Stacking of close-packed layers, with J₁, J₂ and J₄

An infinite stack of close-packed layers has each layer in position A, B or C, unlike the one below. Let σᵢ = +1 if the step to layer i is A→B, B→C or C→A, and −1 otherwise. The energy is the sum over i of w = −J₁σᵢ₋₁σᵢ − J₂σᵢ₋₂σᵢ − J₄σᵢ₋₄σᵢ. Bound the least energy per layer, E₀, over all sequences, for (J₁, J₂, J₄) = (2, −1, 2), (−1, 3, −4) and (2, −1, 8).

Call a layer h if its two neighbours have the same position, and c otherwise. Then σ changes sign exactly at the h layers, so the letters fix every term. A sequence is a walk v → v′ on 8 states, the last three symbols, and w(x) is the cost of appending x. For any function u, u(v′) − u(v) telescopes, so E₀ ≥ min [w + u(v′) − u(v)] over all steps. Any cycle's mean cost is an upper bound, and the best u reaches the minimum mean cycle.

For (2, −1, 2), no step is cheaper than appending c to chh, so E₀ ≥ −2 − 1 − 2 = −5. Let fₖ(v) = min [w + fₖ₋₁(v′)], with f₀ = 0, be the least cost of k steps from v.

v | w(c) | w(h) | f₁ | f₂ | f₃ | f₄
ccc | −3 | 3 | −3 | −6 | −9 | −12
cch | −1 | 1 | −1 | −4 | −7 | −8
chc | 1 | −1 | −1 | −6 | −7 | −12
chh | −5 | 5 | −5 | −8 | −9 | −10
hcc | 1 | −1 | −1 | −2 | −5 | −8
hch | −5 | 5 | −5 | −6 | −11 | −12
hhc | −3 | 3 | −3 | −4 | −5 | −8
hhh | −1 | 1 | −1 | −4 | −5 | −6

Cutting the walk into free pieces of k steps gives E₀ ≥ min fₖ/k = −5, −4, −11/3, −3. Karp's algorithm finds the cycle (c) = 3C, which gives E₀ ≤ −3, leaving gaps of 33%, 17%, 11%, 0. Gaps are relative to the full range of the energy per layer, from the minimum to the maximum mean cycle, 6. Take u = min [fₖ + 3k] over k = 0 to 4. Then no excess Δ = w + u(v′) − u(v) + 3 is negative:

v | u | Δ(c) | Δ(h)
ccc | 0 | 0 | 6
cch | 0 | 2 | 2
chc | 0 | 4 | 0
chh | −2 | 0 | 10
hcc | 0 | 4 | 2
hch | −2 | 0 | 8
hhc | 0 | 0 | 4
hhh | 0 | 2 | 4

Δ vanishes along ccc → ccc, which repeats (c), the polytype 3C with layers ABC, so E₀ = −J₁ − J₂ − J₄ = −3. The only other such cycle, (ch) = 4H, shares no state with it, so there is no residual entropy. Now vary J₂ alone. As E₀ is concave, certificates at the crossings and limits (not shown) prove the whole table.

a ground state | E₀ | range
(ch) = 4H | J₂ − 2 | J₂ ≤ −1
(c) = 3C | −4 − J₂ | J₂ ≥ −1

For (−1, 3, −4), no step is cheaper than appending h to chh, so E₀ ≥ −1 − 3 − 4 = −8.

v | w(c) | w(h) | f₁ | f₂ | f₃ | f₄
ccc | 2 | −2 | −2 | −2 | −10 | −14
cch | 0 | 0 | 0 | −8 | −12 | −14
chc | −6 | 6 | −6 | −12 | −14 | −14
chh | 8 | −8 | −8 | −8 | −10 | −18
hcc | −6 | 6 | −6 | −8 | −8 | −16
hch | 8 | −8 | −8 | −16 | −16 | −18
hhc | 2 | −2 | −2 | −10 | −18 | −18
hhh | 0 | 0 | 0 | −2 | −10 | −18

So E₀ ≥ min fₖ/k = −8, −8, −6, −9/2. Karp's algorithm finds the cycle (chhh) = 8H, which gives E₀ ≤ −9/2, leaving gaps of 30%, 30%, 13%, 0. Gaps are relative to the full range, 23/2. Take u = min [fₖ + (9/2)k] over k = 0 to 4. Then no excess Δ = w + u(v′) − u(v) + 9/2 is negative:

v | u | Δ(c) | Δ(h)
ccc | 0 | 13/2 | 5/2
cch | 0 | 3/2 | 1
chc | −3 | 0 | 13/2
chh | −7/2 | 23/2 | 0
hcc | −3/2 | 0 | 12
hch | −7 | 33/2 | 0
hhc | −9/2 | 19/2 | 0
hhh | 0 | 0 | 9/2

Δ vanishes along hhh → hhc → hch → chh → hhh, which repeats (chhh), the polytype 8H with layers ABCBCBAB, so E₀ = (J₁ + 2J₄)/2 = −9/2. No other cycle ties. A cheapest fault, …(chhh) h (chhh)…, pays 9/2 on hhh → hhh. Now vary J₂ alone.

a ground state | E₀ | range
(ch) = 4H | 4 + J₂ | J₂ ≤ −17/2
(chhh) = 8H | −9/2 | −17/2 ≤ J₂ ≤ 15/2
(h) = 2H | 3 − J₂ | J₂ ≥ 15/2

For (2, −1, 8), no step is cheaper than appending c to chh, so E₀ ≥ −2 − 1 − 8 = −11.

v | w(c) | w(h) | f₁ | f₂ | f₃ | f₄
ccc | −9 | 9 | −9 | −18 | −27 | −36
cch | 5 | −5 | −5 | −16 | −25 | −32
chc | 7 | −7 | −7 | −18 | −25 | −36
chh | −11 | 11 | −11 | −20 | −27 | −32
hcc | 7 | −7 | −7 | −12 | −23 | −32
hch | −11 | 11 | −11 | −18 | −29 | −36
hhc | −9 | 9 | −9 | −16 | −21 | −32
hhh | 5 | −5 | −5 | −10 | −15 | −20

So E₀ ≥ min fₖ/k = −11, −10, −29/3, −9. Karp's algorithm finds the cycle (c) = 3C, which gives E₀ ≤ −9, leaving gaps of 11%, 5.6%, 3.7%, 0. Gaps are relative to the full range, 18. Take u = min [fₖ + 9k] over k = 0 to 4. Then no excess Δ = w + u(v′) − u(v) + 9 is negative:

v | u | Δ(c) | Δ(h)
ccc | 0 | 0 | 18
cch | 0 | 14 | 2
chc | 0 | 16 | 0
chh | −2 | 0 | 22
hcc | 0 | 16 | 2
hch | −2 | 0 | 20
hhc | 0 | 0 | 16
hhh | 0 | 14 | 4

Δ vanishes along ccc → ccc, which repeats (c), the polytype 3C with layers ABC, so E₀ = −J₁ − J₂ − J₄ = −9. The only other such cycle, (ch) = 4H, shares no state with it, so there is no residual entropy. Now vary J₂ alone.

a ground state | E₀ | range
(ch) = 4H | J₂ − 8 | J₂ ≤ −1
(c) = 3C | −10 − J₂ | J₂ ≥ −1